Proving the ground-state spin of a ligand-centred triangle of three spin-1 ions as the crystal field varies

The cluster has eight orbitals and 10 electrons, with model parameters in eV:
- ions A, B and C: orbitals d₁ and d₂ at ε = −3; U = 3, J = 0.5
- ligand L: orbitals x and y at ε = −8; U = 4, J = 0.8
Each atom has Σ εᵢnᵢ + U Σ nᵢ↑nᵢ↓, plus Kanamori's (U − 5J/2)nᵢnⱼ − 2J Sᵢ·Sⱼ + J(c†ᵢ↑c†ᵢ↓cⱼ↓cⱼ↑ + h.c.) for each pair of its orbitals. The hopping −t Σσ (c†ᵢσ cⱼσ + h.c.) has t = 1.2 for A(d₁)–L(x); t = −0.6 for B(d₁)–L(x) and C(d₁)–L(x); t = 1.04 for B(d₁)–L(y); t = −1.04 for C(d₁)–L(y).

Let H(λ) be this Hamiltonian with λ eV added to the levels of A(d₂), B(d₂) and C(d₂). E(S) is the finite model's lowest energy with 10 electrons and total spin S. Which spin is lowest at each point of 1 ≤ λ ≤ 4?

Lower bounds are rounded down, intervals where the spin is proved are rounded inwards, and those that contain a crossing outwards. Percentages come from the printed intervals.

Values on a grid prove nothing in between, but each E is a minimum of functions linear in λ, and so is concave. It therefore lies above the chord through any two lower bounds, between their points, and below the straight line ⟨H(λ)⟩ of any one trial state, whose slope is that state's occupation of the raised orbitals. The lower bounds below come from verified Cholesky factorizations (the numbers of multiplets are 1176 for S = 0 and 1512 for S = 1; 16 s in all), and the lines from the lowest state at each point, rounded upwards.

λ | E(0) ≥ | line above E(0) | E(1) ≥ | line above E(1) | other spins ≥
1 | −28.1394 | −31.1393 + 3.0001λ | −28.1203 | −31.1202 + 3.0001λ | −28.0786
1.5 | −26.6394 | −31.1393 + 3.0001λ | −26.6203 | −31.1202 + 3.0001λ | −26.5786
1.8 | −25.7394 | −31.1393 + 3.0001λ | −25.7203 | −31.1202 + 3.0001λ | −25.6786
1.9 | −25.4394 | −31.1393 + 3.0001λ | −25.4254 | −29.3175 + 2.0486λ | −25.4046
1.95 | −25.3329 | −29.3227 + 2.0462λ | −25.3231 | −29.3113 + 2.0453λ | −25.3024
1.965 | −25.3022 | −29.3209 + 2.0452λ | −25.2964 | −27.4496 + 1.0959λ | −25.2718
2 | −25.2306 | −29.3168 + 2.0432λ | −25.2581 | −27.4406 + 1.0913λ | −25.2003
2.037 | −25.2163 | −25.5059 + 0.1423λ | −25.2179 | −27.4316 + 1.0869λ | −25.1248
2.05 | −25.2145 | −25.5006 + 0.1397λ | −25.2037 | −27.4286 + 1.0854λ | −25.0983
4 | −25.0977 | −25.2031 + 0.0264λ | −23.1800 | −27.2483 + 1.0172λ | −21.1643

The lines above E(0) from λ = 2.05 and 4 meet at λ ≈ 2.62577, at a height of −25.1338. The nearest rival chord, under E(1), is at −24.6062 there and clears both ends too, so S = 0 on that whole interval. Between λ = 2.05 and 2.037, the chord under E(1) minus the line −25.5006 + 0.1397λ above E(0) goes from 0.010515 to −0.0018689, which gives S = 0 from 2.05 down to 2.0390. Between λ = 2 and 1.965, the chord under E(0) minus the line −27.4406 + 1.0913λ above E(1) goes from 0.0274 to −0.0060045, which gives S = 1 from 2 down to 1.9713. The points were chosen one at a time, each near the middle of a long stretch that was still open. Using every interval's chords and the lines from its two ends, they decide this much:

point added | proved | share of the range left open
1 and 4 | S = 0 on (1, 1.01) and (2.82, 4) | 60%
2 | S = 0 on (1, 1.13) and (2.11, 4); S = 1 on (1.99, 2.02) | 32%
1.5 | S = 0 on (1, 1.56) and (2.11, 4); S = 1 on (1.99, 2.02) | 17%
1.8 | S = 0 on (1, 1.82) and (2.11, 4); S = 1 on (1.99, 2.02) | 8.7%
1.9 | S = 0 on (1, 1.92) and (2.11, 4); S = 1 on (1.98, 2.02) | 5.0%
2.05 | S = 0 on (1, 1.925) and (2.039, 4); S = 1 on (1.973, 2.035) | 1.7%
1.95 | S = 0 on (1, 1.962) and (2.039, 4); S = 1 on (1.972, 2.035) | 0.47%
1.965 | S = 0 on (1, 1.9709) and (2.039, 4); S = 1 on (1.9713, 2.0356) | 0.13%
2.037 | S = 0 on (1, 1.9709) and (2.039, 4); S = 1 on (1.9713, 2.0384) | 0.033%

The singlet and the triplet cross somewhere in 1.9709 ≤ λ ≤ 1.9713. At λ = 1.965 their lines' slopes are 2.0452 and 1.0959, so raising λ favours the triplet. The triplet and the singlet cross somewhere in 2.0384 ≤ λ ≤ 2.0390. At λ = 2.037 their lines' slopes are 1.0869 and 0.1423, so raising λ favours the singlet.